Casimir bounds for Fe₆Cu₅ as an 11-site fragment of the square lattice

Sites 1, 2, 4, 5, 9, 10 are Fe³⁺ (s = 5/2); sites 3, 6, 7, 8, 11 are Cu²⁺ (s = 1/2). H = Σ J Sᵢ·Sⱼ over 13 bonds (model values, cm⁻¹):
J = 100 on 7–8
J = 60 on 3–4, 8–9, 8–10, 9–11, 10–11
J = 50 on 1–4, 4–5
J = 20 on 2–3, 3–6, 4–7, 5–8, 6–7
Bound E₀, the lowest of its 1,492,992 energies, by splitting H into solvable pieces.

Bounds, including those in the coupled state's steps, are rounded outwards (lower ones down, upper ones up). Gaps, the slack and its shares come from the printed numbers.

If H is a sum of pieces, E₀ is at least the sum of their lowest eigenvalues. S(A) sums the spins on the sites A, so S(A)² = Σ s(s+1) + 2Σ Sᵢ·Sⱼ. Two such spins of sizes a and b, coupled to c (written a ⊗ b → c), have S(A)·S(B) = [c(c+1) − a(a+1) − b(b+1)]/2. Images are under (9 10).

Minimizing each bond, E₀ ≥ −2×50×(5/2)×(5/2 + 1) − 3×20×(1/2)×(5/2 + 1) − 5×60×(1/2)×(5/2 + 1) − 2×20×(1/2)×(1/2 + 1) − 100×(1/2)×(1/2 + 1) = −1610. That would need S₄·S(1,3,5,7) = −2×8.75 − 2×1.75 = −21, below its minimum −17.5.

A star is a site with some of its neighbours. A linear program shares the couplings among stars:
  20 S₃·S(2,4,6) ≥ −20×(1/2)×(11/2 + 1) = −65
  40 S₄·S(1,3,5) ≥ −40×(5/2)×(11/2 + 1) = −650
  20 S₇·S(4,6,8) ≥ −20×(1/2)×(7/2 + 1) = −45
  60 S₈·S(7,9,10) ≥ −60×(1/2)×(11/2 + 1) = −195
  10 S₄·S(1,5) ≥ −10×(5/2)×(5 + 1) = −150
  20 S₈·S(5,7) ≥ −20×(1/2)×(3 + 1) = −40
  60 S₁₁·S(9,10) ≥ −60×(1/2)×(5 + 1) = −180
Pairs in several pieces get their full J: 40 + 10 = 50 on 1–4, 4–5; 40 + 20 = 60 on 3–4; 60 + 2×20 = 100 on 7–8. So E₀ ≥ −65 − 650 − 45 − 195 − 150 − 40 − 180 = −1325. Bicliques such as S(3,7)·S(4,6) gain nothing.

Any state's mean energy bounds E₀ from above. A collinear state with 2, 4, 6, 8, 11 down satisfies every bond and gives −2×312.5 − 5×75 − 4×25 − 2×5 = −1110. In a coupled state Sᵢ acts as gᵢS(A) (projection theorem), with g = 1 at first. Joining A to B adds the energy K times the product S(A)·S(B), where K = Σ J gᵢgⱼ over the bonds between them:
  Align S(1,3,5) to 11/2: g = 1/11 for s = 1/2 and 5/11 for s = 5/2.
  Align S(2,6) to 3: g = 1/6 for s = 1/2 and 5/6 for s = 5/2.
  Align S(9,10) to 5: g = 1/2.
  S(9,10) with S₁₁, 5 ⊗ 1/2 → 9/2: product (24.75 − 30 − 0.75)/2 = −3, K = 2×60×(1/2) = 60, energy −180; g scales by (30 − 3)/24.75 = 12/11 and −1/11.
  S₇ with S(9,10,11), 1/2 ⊗ 9/2 → 5: product (30 − 0.75 − 24.75)/2 = 2.25, K = 0, energy 0; g scales by (0.75 + 2.25)/30 = 1/10 and 9/10.
  S(7,9,10,11) with S₈, 5 ⊗ 1/2 → 9/2: product (24.75 − 30 − 0.75)/2 = −3, K = 100×(1/10) + 2×60×(27/55) = 758/11, energy −2274/11; g scales by (30 − 3)/24.75 = 12/11 and −1/11.
  S(1,3,5) with S₄, 11/2 ⊗ 5/2 → 3: product (12 − 35.75 − 8.75)/2 = −16.25, K = 2×50×(5/11) + 60×(1/11) = 560/11, energy −9100/11; g scales by (35.75 − 16.25)/12 = 13/8 and −5/8.
  S(1,3,4,5) with S(7…11), 3 ⊗ 9/2 → 15/2: product (63.75 − 12 − 24.75)/2 = 13.5, K = 20×(−5/8)×(6/55) + 20×(−1/11)×(65/88) = −655/242, energy < −36.5; g scales by (12 + 13.5)/63.75 = 2/5 and 3/5.
  S(1,3,4,5,7…11) with S(2,6), 15/2 ⊗ 3 → 9/2: product (24.75 − 63.75 − 12)/2 = −25.5, K = 20×(13/220)×(5/6) + 20×(13/220)×(1/6) + 20×(18/275)×(1/6) = 1.4, energy −35.7.
So E₀ ≤ −180 − 2274/11 − 9100/11 − 36.5 − 35.7 = −1286.2, with S = 9/2.

method | certified E₀ | relative gap to −1295.41
13 bonds | ≥ −1610.0 | 24%
+ 35 stars | ≥ −1325.0 | 2.3%
+ 3 bicliques | ≥ −1325.0 | 2.3%
+ mixtures of S(A)², S(B)², S(A)·S(B) on pairs, ≤ 6 connected sites, stars or bicliques (0.3 s) | ≥ −1325.0 | 2.3%
SDP, ⟨O†O⟩ ≥ 0 for O linear in the spins (46 moments, <0.1 s) | ≥ −1902.3 | 47%
SDP, O quadratic (952 moments, 0.6 s) | ≥ −1295.90 | 0.038%
collinear | ≤ −1110.0 | 14%
coupled | ≤ −1286.2 | 0.71%
matrix-product state (80 multiplets kept, S = 9/2, 0.9 s) | ≤ −1295.41 | 0

Uncertified ⟨Sᵢ·Sⱼ⟩, averaged over images, in the matrix-product state (coupled state in brackets): −7.40 (−7.39) on 1–4, −1.46 (−1.26) on 2–3, −1.43 (−1.48) on 3–4, −0.28 (−0.25) on 3–6, −7.35 (−7.39) on 4–5, −1.16 (−0.92) on 4–7, −1.09 (−0.91) on 5–8, −0.36 (−0.28) on 6–7, −0.32 (−0.30) on 7–8, −1.44 (−1.47) on 8–9, −1.50 (−1.50) on 9–11. The last split's slack, −1295.41 + 1325 = 29.59, divides among its pieces by how far their means in that state (from unrounded correlations) exceed their minima:
piece | mean | minimum | share with images
20 S₈·S(5,7) | −28.2 | −40 | 40%
20 S₇·S(4,6,8) | −36.9 | −45 | 27%
60 S₈·S(7,9,10) | −192.2 | −195 | 9%
40 S₄·S(1,3,5) | −647.3 | −650 | 9%
10 S₄·S(1,5) | −147.5 | −150 | 8%
20 S₃·S(2,4,6) | −63.4 | −65 | 5%
60 S₁₁·S(9,10) | −179.96 | −180 | <0.5%
Rounding makes the shares total 98%.